Three-spin clusters in a Heisenberg magnet on the infinite square lattice of coupled plaquettes

Site i has spin sᵢ and spin vector Sᵢ (ħ = 1), for which its name also stands. Letters name the sites of a cell, subscripts give the cell's coordinates, and H is the sum of h over all translations. Enclose the ground-state energy per cell, e₀, for
  (a) h = 5a₀₀·b₀₀ + 5c₀₀·d₀₀ + 5a₀₀·c₀₀ + 5b₀₀·d₀₀ + a₁₀·b₀₀ + c₁₀·d₀₀ + a₀₁·c₀₀ + b₀₁·d₀₀, with all spins 1/2
  (b) h = 4a₀₀·b₀₀ + 4c₀₀·d₀₀ + 4a₀₀·c₀₀ + 4b₀₀·d₀₀ + a₁₀·b₀₀ + c₁₀·d₀₀ + a₀₁·c₀₀ + b₀₁·d₀₀, with all spins 1/2
  (c) h = 6a₀₀·b₀₀ + 6c₀₀·d₀₀ + 6a₀₀·c₀₀ + 6b₀₀·d₀₀ + a₁₀·b₀₀ + c₁₀·d₀₀ + a₀₁·c₀₀ + b₀₁·d₀₀, with all spins 1/2

(a) Giving each term its own lowest eigenvalue, e₀ ≥ −18. On the doublets of three spins ½, the swaps 2Sᵢ·Sⱼ + ½ act as reflections in mirrors 60° apart. So a cluster with couplings u, v, w has the levels −(u + v + w)/4 ± R/2, with R² = u² + v² + w² − uv − uw − vw, and a quartet at (u + v + w)/4. Translates of a term count as the same term. Split h into these parts:
  3a₀₀·b₀₀ + 3b₀₀·d₀₀ has R² = 9 + 9 − 9 = 9, minimum −3
  a₀₀·b₀₀ + b₀₀·a₁₀ has R² = 1 + 1 − 1 = 1, minimum −1
  5a₀₀·c₀₀ + 5c₀₀·d₀₀ has R² = 25 + 25 − 25 = 25, minimum −5
  b₀₀·d₀₀ + d₀₀·c₁₀ has R² = 1, minimum −1
  b₀₀·d₀₀ + d₀₀·b₀₁ has R² = 1, minimum −1
  c₀₀·a₀₁ + a₀₁·b₀₁ has R² = 1, minimum −1
The shared terms add up: 3 + 1 + 1 = 5 for a₀₀·b₀₀, b₀₀·d₀₀. So e₀ ≥ −12.

For an upper bound, take the state, repeated in every cell, with
  a₀₀ + d₀₀ (spin 1) and b₀₀ + c₀₀ (spin 1) coupled to spin 0, with scalar product −2
In a group of sites at its largest spin p, Sᵢ acts as sᵢ/p times the group's spin, and an inner bond gives sᵢsⱼ. A bond between separate factors of the state gives ⟨Sᵢᶻ⟩⟨Sⱼᶻ⟩. This gives ⟨h⟩ = 5·(−1/2) + 5·(−1/2) + 5·(−1/2) + 5·(−1/2) = −10.

Hence −12 ≤ e₀ ≤ −10, a gap of 20% of the trial energy's depth below the spectrum's mean (at 0).

(b) Term by term, e₀ ≥ −15. Split h into these parts:
  2a₀₀·b₀₀ + 2b₀₀·d₀₀ has R² = 4 + 4 − 4 = 4, minimum −2
  a₀₀·b₀₀ + b₀₀·a₁₀ has R² = 1, minimum −1
  4a₀₀·c₀₀ + 4c₀₀·d₀₀ has R² = 16 + 16 − 16 = 16, minimum −4
  b₀₀·d₀₀ + d₀₀·c₁₀ has R² = 1, minimum −1
  b₀₀·d₀₀ + d₀₀·b₀₁ has R² = 1, minimum −1
  c₀₀·a₀₁ + a₀₁·b₀₁ has R² = 1, minimum −1
Here 2 + 1 + 1 = 4 for a₀₀·b₀₀, b₀₀·d₀₀. So e₀ ≥ −10.

For an upper bound, take the state, repeated in every cell, with
  a₀₀ + d₀₀ (spin 1) and b₀₀ + c₀₀ (spin 1) coupled to spin 0, with scalar product −2
This gives ⟨h⟩ = 4·(−1/2) + 4·(−1/2) + 4·(−1/2) + 4·(−1/2) = −8.

Hence −10 ≤ e₀ ≤ −8, a gap of 25% of the trial energy's depth below the spectrum's mean (at 0).

(c) Term by term, e₀ ≥ −21. Split h into these parts:
  4a₀₀·b₀₀ + 4b₀₀·d₀₀ has R² = 16, minimum −4
  a₀₀·b₀₀ + b₀₀·a₁₀ has R² = 1, minimum −1
  6a₀₀·c₀₀ + 6c₀₀·d₀₀ has R² = 36 + 36 − 36 = 36, minimum −6
  b₀₀·d₀₀ + d₀₀·c₁₀ has R² = 1, minimum −1
  b₀₀·d₀₀ + d₀₀·b₀₁ has R² = 1, minimum −1
  c₀₀·a₀₁ + a₀₁·b₀₁ has R² = 1, minimum −1
Here 4 + 1 + 1 = 6 for a₀₀·b₀₀, b₀₀·d₀₀. So e₀ ≥ −14.

For an upper bound, take the state, repeated under the translations (x, y) with x + y even, with
  a₁₀ + d₁₀ (spin 1) and b₁₀ + c₁₀ (spin 1) coupled to spin 0, with scalar product −2
  b₀₀ + c₀₀ (spin 1) and a₀₀ + d₀₀ (spin 1) coupled to spin 0, with scalar product −2
Two cells give e₀ ≤ [6·(−1/2) + 6·(−1/2) + 6·(−1/2) + 6·(−1/2) + 6·(−1/2) + 6·(−1/2) + 6·(−1/2) + 6·(−1/2)]/2 = −12.

Hence −14 ≤ e₀ ≤ −12, a gap of 17% of the trial energy's depth below the spectrum's mean (at 0).